Lehmann's bounds on three ³Σu⁺ levels of two electrons on six charges 5/4 (line, R = 1.5 bohr)

Two electrons move in the continuum around fixed point charges: X(1), X(2), X(3), X(4), X(5) and X(6) lie on a line in that order, with spacing R, where R = 1.5. In atomic units Ĥ = h₁ + h₂ + 1/r₁₂, with h = −∇²/2 − (5/4)/r_X(1) − (5/4)/r_X(2) − (5/4)/r_X(3) − (5/4)/r_X(4) − (5/4)/r_X(5) − (5/4)/r_X(6). Energies omit the Coulomb energy among the centres, 5·(25/16)/1.5 + 4·(25/16)/3 + 3·(25/16)/4.5 + 2·(25/16)/6 + (25/16)/7.5 = 9.0625. The point group is D∞h, of whose rotations about the z axis only multiples of 45° are used to sort the states. In the sector ³Σu⁺ (transforming like z), the levels are E₀ ≤ E₁ ≤ …, with each multiplet counted once. Enclose the lowest few together.

Energy bounds are rounded outwards (lower ones and ρ down, upper ones up), and certified gaps are rounded up. Heights above E₀ and their percentages come from the printed bounds.

The states of h below −1.29 are counted by the eigenvalues above 1 of its Birman–Schwinger kernel. Expanding that in 2310 Sturmians, with a bound on the rest, shows that eigenvalue number 24 is at most 0.981, so there are only 23: 5×σg + 4×σu + 3×πu + 2×πg + δg + δu. Gaussian orbitals |i⟩ approximate those, and 3×σg + 2×σu + πg + πu more allow for correlation. Bounds on their residuals prove h ≥ Σ eᵢ|i⟩⟨i| − 1.29(1 − P), where P projects on all 32. These are the main ones used below, with their radius about the centre of charge, their mean inverse distance from each kind of centre (which shows where they sit) and their e:

orbital | √⟨r²⟩ | ⟨1/r_X(1)⟩ | ⟨1/r_X(2)⟩ | ⟨1/r_X(3)⟩ | e
1σg | 1.49 | 0.30 | 0.57 | 1.01 | −3.709
1σu | 2.25 | 0.39 | 0.77 | 0.66 | −3.399
2σg | 2.69 | 0.51 | 0.70 | 0.56 | −3.051
2σu | 2.94 | 0.59 | 0.50 | 0.64 | −2.668
3σg | 3.5 | 0.66 | 0.53 | 0.42 | −2.225
3σu | 3.3 | 0.53 | 0.59 | 0.58 | −1.914
4σu | 3.4 | 0.29 | 0.36 | 0.37 | −1.628

Without repulsion a configuration has its bare energy, the sum of its e. A state with an electron outside P is only known to lie above −3.709 − 1.29 = −4.999, a ceiling on every bound from these orbitals. Bazley's projection restores part of the repulsion: by Cauchy–Schwarz, 1/r₁₂ is at least the operator that is (Q r₁₂ Q)⁻¹ on a set Q of configurations and 0 elsewhere, so that replacement lowers every level.

Alone in Q, a configuration is lifted by 1/⟨r₁₂⟩, which is less than its true ⟨1/r₁₂⟩, while the others stay at their bare energies. The lowest few are:

sector | configuration | bare | ⟨r₁₂⟩ | bare + 1/⟨r₁₂⟩ | ⟨1/r₁₂⟩
³Σu⁺ | 1σg 1σu | −3.709 − 3.399 = −7.108 | 3.036 | −6.78 | 0.385
³Σu⁺ | 1σu 2σg | −3.399 − 3.051 = −6.450 | 3.859 | −6.19 | 0.346
³Σu⁺ | 1σg 2σu | −3.709 − 2.668 = −6.377 | 3.003 | −6.04 | 0.414
³Σu⁺ | 2σg 2σu | −3.051 − 2.668 = −5.719 | 4.377 | −5.49 | 0.322
³Σu⁺ | 1σu 3σg | −3.399 − 2.225 = −5.624 | 3.663 | −5.35 | 0.369
³Σu⁺ | 1σg 3σu | −3.709 − 1.914 = −5.623 | 3.244 | −5.31 | 0.413
³Σu⁺ | 1σg 4σu | −3.709 − 1.628 = −5.337 | 3.493 | −5.05 | 0.334

That projection supplies a ρ ≤ Eₙ. Take the lowest n Ritz functions ψ of K correlated Gaussians, with upper bounds λ and residuals r = (Ĥ − λ)ψ. If their matrix of (Ĥ − x)(Ĥ − ρ) has k negative eigenvalues, then at least k levels lie between x and ρ, so Eₙ₋ₖ > x. That is Lehmann's bound. Even with half its kinetic energy, h is certified to stay above −5.4. So with T the electrons' kinetic energy and any s > 0, Ĥ + c ≥ (T + s)/2 for c = 10.8 + s/2. Dividing the product by Ĥ + c gives a weighted bound, in which (ρ + c)μ takes the place of ‖r‖² when x is near λ, for a certified μ ≥ 2⟨r|(T + s)⁻¹|r⟩. For comparison, "one by one" estimates the gap from applying that to single functions from the top down, each taking as its ρ the better of the result for the level above and Bazley's bound on it.

³Σu⁺ has 8·6 (σg⊗σu) + 4·3 (πu⊗πg) + 1·1 (δg⊗δu) = 61 configurations. With Q made from the lowest orbitals:

orbitals | size of Q | E₀ ≥ | E₁ ≥ | E₂ ≥ | E₃ ≥
2 | 1 | −6.779 | −6.450 | −6.377 | −5.719
3 | 2 | −6.765 | −6.377 | −6.159 | −5.719
4 | 4 | −6.759 | −6.143 | −6.017 | −5.624
7 | 6 | −6.758 | −6.135 | −6.011 | −5.623
11 | 13 | −6.756 | −6.132 | −5.995 | −5.423
23 | 27 | −6.756 | −6.131 | −5.994 | −5.422
26 | 42 | −6.755 | −6.129 | −5.991 | −5.417
32 | 61 | −6.754 | −6.127 | −5.989 | −5.414

Take n = 3, ρ = −5.414, s = 2 and c = 11.8. In brackets is each Ritz value's gap to its weighted lower bound, with both rounded outwards:

K | λ₀ | λ₁ | λ₂ | seconds
6 | −6.625 (2.022) | −5.946 (1.893) | −5.751 (1.597) | 0.5
12 | −6.701 (0.596) | −6.056 (1.026) | −5.900 (1.087) | 0.9
24 | −6.734 (0.136) | −6.097 (0.381) | −5.956 (0.481) | 2.0
48 | −6.7460 (0.0328) | −6.115 (0.095) | −5.974 (0.129) | 5.9
96 | −6.7485 (0.0051) | −6.1190 (0.0157) | −5.9795 (0.0243) | 19
192 | −6.74894 (0.00064) | −6.1196 (0.0020) | −5.9803 (0.0029) | 66

At K = 192, the certified gaps compare with the estimates from the matrix's diagonal alone:

level | ‖r‖²/(ρ − λ) | unweighted gap | μ(ρ + c)/(ρ − λ) | weighted gap | one by one
E₀ | 0.147/1.33494 ≈ 0.11 | 0.12 | 0.000131·6.386/1.33494 ≈ 0.00063 | 0.00064 | 0.0012
E₁ | 0.173/0.7056 ≈ 0.25 | 0.25 | 0.000214·6.386/0.7056 ≈ 0.0019 | 0.0020 | 0.0091
E₂ | 0.175/0.5663 ≈ 0.31 | 0.31 | 0.000247·6.386/0.5663 ≈ 0.0028 | 0.0029 | 0.0028

level | leading configurations (uncertified) | best enclosure | height above E₀
E₀ | 1σg 1σu 96% | [−6.74958, −6.74894] | —
E₁ | 1σu 2σg 89% | [−6.1216, −6.1196] | [0.62734, 0.62998] (±0.21%)
E₂ | 1σg 2σu 91% | [−5.9832, −5.9803] | [0.76574, 0.76928] (±0.23%)